15 repelling beads joined by 17 springs into two beads bridged by strands of 2, 5, 5 and 5 springs

Classical beads a to o move in three dimensions. Each of the springs ab, ag, bc, cd, ck, co, de, ef, eh, el, fg, hi, ij, jk, lm, mn, no has the energy r²/2, and each of the 105 pairs of beads adds 1/r², r being their distance. Springs can cross. Enclose the lowest energy E₀.

Bounds are rounded outwards (lower ones down, upper ones up), the best c down, and energies in other dimensions up. Unless stated otherwise, gaps come from the printed bounds, and shares of the gap are rounded so that they add up.

For any w > 0, 1/r² ≥ m(w) − wr²/2 with m = √(2w), and equality at w = 2/r⁴. Giving each pair a weight w leaves Σ m(w) plus a quadratic form in the positions, with the matrix Ω = L − L(w), where L is the springs' graph Laplacian and L(w) that of the weights. So Ω ⪰ 0 proves E₀ ≥ Σ m(w).

Equal weights. The degrees are 2, 2, 4, 2, 4, 2, 2, 2, 2, 2, 2, 2, 2, 2, 2, and det(λ − L) = λ(λ² − 3λ + 1)²(λ² − 5λ + 5)²(λ³ − 9λ² + 22λ − 11)(λ³ − 9λ² + 22λ − 15). Its lowest nonzero root, 0.382, must cover the eigenvalue 15w of L(w), so w = 0.02546 (rounded down) and E₀ ≥ 23.69.

Paths. There are 17, 25, 33, 24, 6 pairs at graph distances D = 1, 2, 3, 4, 5. Try w = c/D⁴. By Cauchy–Schwarz a pair's r² is at most D times the sum of r² along a shortest path, so it loads each spring there by c/D³, shared equally among such paths. The loads, divided by c, are
cd de: 1 + 4/8 + 9/27 + 6/64 = 1.9271
bc ck co ef eh el: 1 + 4/8 + 7/27 + 8/64 + 2/125 = 1.9003
ab fg hi jk lm no: 1 + 2/8 + 5/27 + 4/64 + 2/125 = 1.5137
ag ij mn: 1 + 2/8 + 3/27 + 4/64 + 2/125 = 1.4396
Loads up to 1 keep Ω ⪰ 0, so c ≈ 0.5189. The unrounded c gives m ≈ 1.0187, 0.2547, 0.1132, 0.0637, 0.0407 and E₀ ≥ 29.19. Testing Ω directly allows c = 0.6481, for 32.62.

Free weights. E is convex in the Gram matrix of the beads, so its minimum in 14 dimensions is easy to find, and its unrounded distances give the best w, here rounded down.
pairs | D | r | w | m | r in 3D
ab fg hi jk lm no | 1 | 1.378 | 0.554 | 1.05262 | 1.38
ag ij mn | 1 | 1.355 | 0.593 | 1.08904 | 1.36
bc ck co ef eh el | 1 | 1.506 | 0.388 | 0.88091 | 1.51
cd de | 1 | 1.428 | 0.481 | 0.98082 | 1.40
ac cj cn eg ei em | 2 | 2.679 | 0.0388 | 0.27857 | 2.68
af bg hj ik ln mo | 2 | 2.455 | 0.055 | 0.33166 | 2.47
bd df dh dk dl do | 2 | 2.197 | 0.0858 | 0.41425 | 2.15
bk bo fh fl hl ko | 2 | 2.584 | 0.0448 | 0.29933 | 2.60
ce | 2 | 2.745 | 0.0352 | 0.26533 | 2.81
ad dg di dj dm dn | 3 | 2.737 | 0.0356 | 0.26683 | 2.67
ae cg ci cm ej en | 3 | 3.301 | 0.0168 | 0.18330 | 3.32
ak ao bj bn fi fm gh gl hm il jo kn | 3 | 3.665 | 0.011 | 0.14832 | 3.68
be cf ch cl ek eo | 3 | 3.260 | 0.0177 | 0.18815 | 3.31
bf hk lo | 3 | 3.046 | 0.0232 | 0.21541 | 3.08
ah al bi bm fj fn gk go hn io jl km | 4 | 4.190 | 0.00648 | 0.11384 | 4.21
aj an gi gm im jn | 4 | 4.462 | 0.00504 | 0.10040 | 4.47
bh bl fk fo ho kl | 4 | 3.995 | 0.00785 | 0.12530 | 4.03
ai am gj gn in jm | 5 | 4.663 | 0.00422 | 0.09187 | 4.68
Ω has the diagonal 0.653, 0.736, 2.1, 0.31, 2.1, 0.736, 0.653, 0.736, 0.653, 0.653, 0.736, 0.736, 0.653, 0.653, 0.736, and exact elimination finds only the positive pivots 0.653, 0.432, 1.30, 0.174, 0.616, 0.469, 0.002, 0.400, 0.288, 0.124, 0.006, 0.109, 0.01, 0.007. So E₀ ≥ 34.565. Weights of 14 digits (0.02 s) give 34.5896, and with the best of 150 descents in 3D,
34.5896 ≤ E₀ ≤ 34.5973.

Relative to the upper bound, the gap is 32% with equal weights, 16% with paths, 5.7% with the best c and 0.022% with free weights. The relaxed optimum spans 4 dimensions (numerically), with Σx² = 26.6, 26.6, 20.4, 0.376 along its principal axes. The trial has Σx² = 26.8, 26.8, 21.0. Of the gap, from unrounded values, 8.2% is the quadratic form Ω, and the tangents lose 91.8%, led by the rows of bd (27.6%), ad (25.7%) and cd (15.2%). The best energies found in 1D (84.3181) and in 2D (38.2470) obey the same bound.